Weighted Anderson clusters for a spin-(½, ½, ½, 1, ½) Heisenberg strip with five sites and one heptagon per cell

Each cell n ∈ ℤ has spins aₙ, bₙ, cₙ, dₙ and fₙ of lengths ½, ½, ½, 1 and ½ (ħ = 1), and

H = Σₙ [aₙ·bₙ + aₙ·cₙ + fₙ·bₙ₊₁ + bₙ·dₙ + dₙ·aₙ₊₁ + cₙ·fₙ].

Bound the ground-state energy per cell, e, by sharing each coupling among its copies in a finite cluster, equally and then optimally.

Gaps come from the printed, rounded bounds.

If the translates of K add up to H, then e is at least K's lowest level. All bounds are verified and rounded outwards. On the consecutive sites c₁, d₁, f₁, a₂, b₂, c₂, d₂ (written c₁…d₂), equal shares give

K = a₂·b₂ + a₂·c₂ + f₁·b₂ + b₂·d₂ + d₁·a₂ + c₁·f₁.

The sectors of K begin at −3.2573 for total spin ½ (19 multiplets), −3.143 for 3/2 (24), −2.387 for 5/2 (16), −0.840 for 7/2 (6) and 2 for 9/2 (1). So e ≥ −3.258.

On f₁…c₃, equal shares give

K = (1/2) (a₂·b₂ + a₃·b₃ + a₂·c₂ + a₃·c₃ + f₁·b₂ + f₂·b₃) + b₂·d₂ + d₂·a₃ + c₂·f₂.

The lowest sectors of K begin at −3.072 for total spin 0 (28 multiplets), −3.1485 for 1 (62), −3.084 for 2 (55) and −1.800 for 3 (28). So e ≥ −3.149.

The lowest multiplet has ⟨a₂·c₂⟩ = −0.50 and ⟨a₃·c₃⟩ = −0.23; ⟨f₁·b₂⟩ = −0.23 and ⟨f₂·b₃⟩ = −0.50. To first order, moving part of a positive coupling to a copy with a higher mean raises the level. Optimizing and rounding gives

K = 0.5 a₂·b₂ + 0.5 a₃·b₃ + 0.42 a₂·c₂ + 0.58 a₃·c₃ + 0.58 f₁·b₂ + 0.42 f₂·b₃ + b₂·d₂ + d₂·a₃ + c₂·f₂.

The lowest sectors of K begin at −3.010 for total spin 0, −3.1143 for 1, −3.1145 for 2 and −1.880 for 3. So e ≥ −3.115.

Matrix-product states of bond dimension χ give e ≤ −2.343 (χ = 2), −2.897 (χ = 4), −3.011 (χ = 8), −3.028 (χ = 16), −3.029 (χ = 32) and −3.030 (χ = 48). For 11 of the 26 clusters tried, picked by their results, the table has the lower bound with equal shares, that level's total spin, and the bound with optimized shares. A gap is the distance to −3.030 as a fraction of |e| ≈ 3.030.

cluster | spins | states | equal shares | total spin | gap | optimized | gap | time
a₁…b₂ | 7 | 192 | −3.652 | 0 | 21% | −3.652 | 21% | 0.02 s
b₁…c₂ | 7 | 192 | −3.374 | 1 | 11% | −3.374 | 11% | 0.01 s
f₁…a₃ | 7 | 192 | −3.374 | 1 | 11% | −3.374 | 11% | 0.01 s
c₁…d₂ | 7 | 288 | −3.258 | ½ | 7.5% | −3.258 | 7.5% | 0.01 s
d₁…f₂ | 7 | 288 | −3.258 | ½ | 7.5% | −3.258 | 7.5% | 0.01 s
c₁…f₂ | 8 | 576 | −3.197 | 0 | 5.5% | −3.197 | 5.5% | 0.03 s
f₁…c₃ | 9 | 768 | −3.149 | 1 | 3.9% | −3.115 | 2.8% | 0.04 s
a₁…f₂ | 10 | 2304 | −3.294 | 1 | 8.7% | −3.096 | 2.2% | 0.1 s
a₁…a₃ | 11 | 4608 | −3.303 | ½ | 9.0% | −3.095 | 2.1% | 0.3 s
c₁…d₃ | 12 | 13824 | −3.122 | ½ | 3.0% | −3.068 | 1.3% | 0.8 s
a₁…c₃ | 13 | 18432 | −3.165 | 3/2 | 4.5% | −3.062 | 1.1% | 2 s

So −3.062 ≤ e ≤ −3.030. The lower bound comes from the row a₁…c₃, by a separate certificate that is not printed. Optimized, f₁…c₃ already beats the −3.122 of twelve spins with equal shares. The cluster a₁…b₂, which cuts f₀·b₁, d₀·a₁ on the left and a₂·c₂, b₂·d₂ on the right, leaves an optimized gap of 0.622, which is 2.7 times the 0.228 of c₁…d₂, which cuts a₁·c₁, b₁·d₁ on the left and d₂·a₃, c₂·f₂ on the right. On a₁…f₂ optimizing gains 0.198. With the rest kept equal, reweighting aₙ·bₙ alone recovers 6% of the unrounded gain; aₙ·cₙ alone, 46%; bₙ·dₙ alone, 18%; cₙ·fₙ alone, 71% (separate gains need not add up).

On a₁…c₃, the rounded shares below, listed from left to right, prove e ≥ −3.064. This cluster's −3.062 in the table above uses the shares before rounding. At the optimum, some state of the lowest level gives all copies of a term one mean. The means are uncertified.

term | copies' means at equal shares | new shares | common mean at the optimum | trial state
aₙ·bₙ | −0.22, −0.06, −0.22 | 0.04, 0.79, 0.17 | −0.165 | −0.153
aₙ·cₙ | −0.39, −0.19, −0.30 | 0.19, 0.61, 0.2 | −0.242 | −0.217
fₙ·bₙ₊₁ | −0.28, −0.47 | 0.77, 0.23 | −0.241 | −0.217
bₙ·dₙ | −0.93, −0.89 | 0.03, 0.97 | −0.896 | −0.899
dₙ·aₙ₊₁ | −0.94, −0.85 | 0.62, 0.38 | −0.891 | −0.899
cₙ·fₙ | −0.55, −0.50 | 0.48, 0.52 | −0.626 | −0.646

With coupling J on cₙ·fₙ, the cluster f₁…c₃ has these rounded best shares. The upper bounds use χ ≤ 16.

J | equal-share bound | shares of aₙ·bₙ | aₙ·cₙ | fₙ·bₙ₊₁ | e ≥ | e ≤
0.25 | −2.932 | 0.5, 0.5 | 0.2, 0.8 | 0.8, 0.2 | −2.698 | −2.589
0.5 | −2.968 | 0.5, 0.5 | 0.3, 0.7 | 0.7, 0.3 | −2.826 | −2.721
1.5 | −3.445 | 0.5, 0.5 | 0.52, 0.48 | 0.48, 0.52 | −3.438 | −3.363
2 | −3.812 | 0.5, 0.5 | 0.6, 0.4 | 0.4, 0.6 | −3.775 | −3.712